The one-dimensional soft-Coulomb model of [Li–H–H]⁺

Four electrons on a continuous line repel by w(r) = 1/√(r² + 1), in atomic units. Fixed nuclei of charges 3, 1 and 1 at x = −2.5, −0.5 and 2.5 attract each with v(x) = −3/√((x + 2.5)² + 1) − 1/√((x + 0.5)² + 1) − 1/√((x − 2.5)² + 1). E is the lowest singlet, and E′ the lowest triplet. Nuclear repulsion is not included.

Bounds, including those on v, orbital energies and Onsager's cost, are rounded outwards (lower ones down, upper ones up). Gaps and the percentage recovered come from the printed numbers.

Cutting the line at ±13 with Neumann conditions can only lower E, and v ≥ −0.429 outside. With one, two, three or four electrons out there, their repulsion dropped and the rest bounded as below, the energy is at least −6.644 − 0.429 = −7.073, −5.341 − 2 × 0.429 = −6.199, −3.047 − 3 × 0.429 = −4.334 or −4 × 0.429 = −1.716. So a lower bound for |x| < 13 holds on the whole line, up to −7.073.

At the nuclei, v(−2.5) = −3 − 1/√5 − 1/√26 = −3.643, v(−0.5) = −3/√5 − 1 − 1/√10 = −2.658 and v(2.5) = −3/√26 − 1/√10 − 1 = −1.905. Inside the cuts, orbitals 1 to 5 have energies of at least −3.047, −2.242, −1.752, −1.464, −1.116. Dropping w gives E ≥ −2 × 3.047 − 2 × 2.242 = −10.578.

Onsager: w is positive definite, so the four electrons with countercharges 1.8, 1 and 0.7 at −2.5, −0.5 and 2.5 have energy ≥ 0, self-terms included. In place of their repulsion, v becomes −1.2/√((x + 2.5)² + 1) − 0.3/√((x − 2.5)² + 1), at a cost of ½(4 + 1.8² + 1² + 0.7²)w(0) + 1.8w(2) + 0.7w(3) + 1.26w(5) ≤ 5.639. The new levels inside the cuts give E ≥ −2 × 0.890 − 2 × 0.464 − 5.639 = −8.347, recovering 72% of w's effect (about 3.11).

A preliminary trial state gives E ≤ −7.46. Bazley's inequality w ≥ P[P(w + c)⁻¹P]⁻¹P − c holds for any projection P and shift c > 0. If P keeps the orbital products with energy under the cutoff −7.46 + 6c, all others stay at or above −7.46, and a finite matrix gives the bound. Projected singly, the pairs in the orbitals (1,1,2,2), even or odd under exchange, would trade means for harmonic means:
pair | number | ⟨w⟩ | 1/⟨1/(w + 0.1)⟩ − 0.1
(1,1) even | 1 | 0.775 | 0.725
(1,2) odd | 3 | 0.587 − 0.092 ≈ 0.495 | 0.451
(1,2) even | 1 | 0.587 + 0.092 ≈ 0.679 | 0.598
(2,2) even | 1 | 0.601 | 0.496
First order is about −10.578 + 0.775 + 3 × 0.495 + 0.679 + 0.601 ≈ −7.038. The cutoff −6.86 keeps 169 singlets and gives −7.482. The best trial state's main configurations in the first eight orbitals have these uncertified weights.
orbitals | energy | in that matrix's lowest state | in the best trial state
(1,1,2,3) | −2 × 3.047 − 2.242 − 1.752 = −10.088 | 0.3618 | 0.3616
(1,1,2,2) | −2 × 3.047 − 2 × 2.242 = −10.578 | 0.2924 | 0.2907
(1,1,2,4) | −2 × 3.047 − 2.242 − 1.464 = −9.800 | 0.2705 | 0.2694
(1,2,2,3) | −3.047 − 2 × 2.242 − 1.752 = −9.283 | 0.0172 | 0.0171
(1,1,3,4) | −2 × 3.047 − 1.752 − 1.464 = −9.310 | 0.0112 | 0.0117
(1,1,2,5) | −2 × 3.047 − 2.242 − 1.116 = −9.452 | 0.0106 | 0.0100
(1,2,3,3) | −3.047 − 2.242 − 2 × 1.752 = −8.793 | 0.0084 | 0.0090
all others | – | 0.0279 | 0.0305

Rayleigh–Ritz with walls at ±13 gives upper bounds, and gaps are relative to w's effect, 3.11.
c | cutoff | Neumann states | lower | upper | gap | time
0.1 | −6.86 | 169 | −7.482 | −7.468 | 0.45% | 0.10 s
0.3 | −5.66 | 546 | −7.4739 | −7.4693 | 0.15% | 0.27 s
0.5 | −4.46 | 1438 | −7.4716 | −7.4697 | 0.061% | 1.5 s
At the fixed cutoff −5.66, c = 0.015 gives −7.4766, c = 0.15 gives −7.4749, c = 0.3 gives −7.4739 and c = 0.33 gives only the omitted states' −5.66 − 6 × 0.33 = −7.64. Altogether −7.4716 ≤ E ≤ −7.4697.

The same method encloses the other state.
state | bound without w (inside the cuts) | main orbitals and weight | lower | upper | minus E
lowest triplet | −10.088 | (1,1,2,3), 55% | −7.3900 | −7.3850 | [0.0797, 0.0866]

Moving the three nuclei gives:
spacings | nuclear repulsion | that plus E | E′ − E
1, 2 | 3w(1) + w(2) + 3w(3) = 3.5172 | [−4.8913, −4.8860] | [0.2290, 0.2403]
1.5, 2.5 | 3w(1.5) + w(2.5) + 3w(4) = 2.7631 | [−5.1356, −5.1308] | [0.1427, 0.1529]
2, 3 | 3w(2) + w(3) + 3w(5) = 2.24622 | [−5.2254, −5.2234] | [0.0797, 0.0866]
2.5, 3.5 | 3w(2.5) + w(3.5) + 3w(6) = 1.8821 | [−5.2555, −5.2512] | [0.0359, 0.0483]
3.5, 4.5 | 3w(3.5) + w(4.5) + 3w(8) = 1.4132 | [−5.2637, −5.2560] | [0.0012, 0.0168]
The total falls at each step outwards.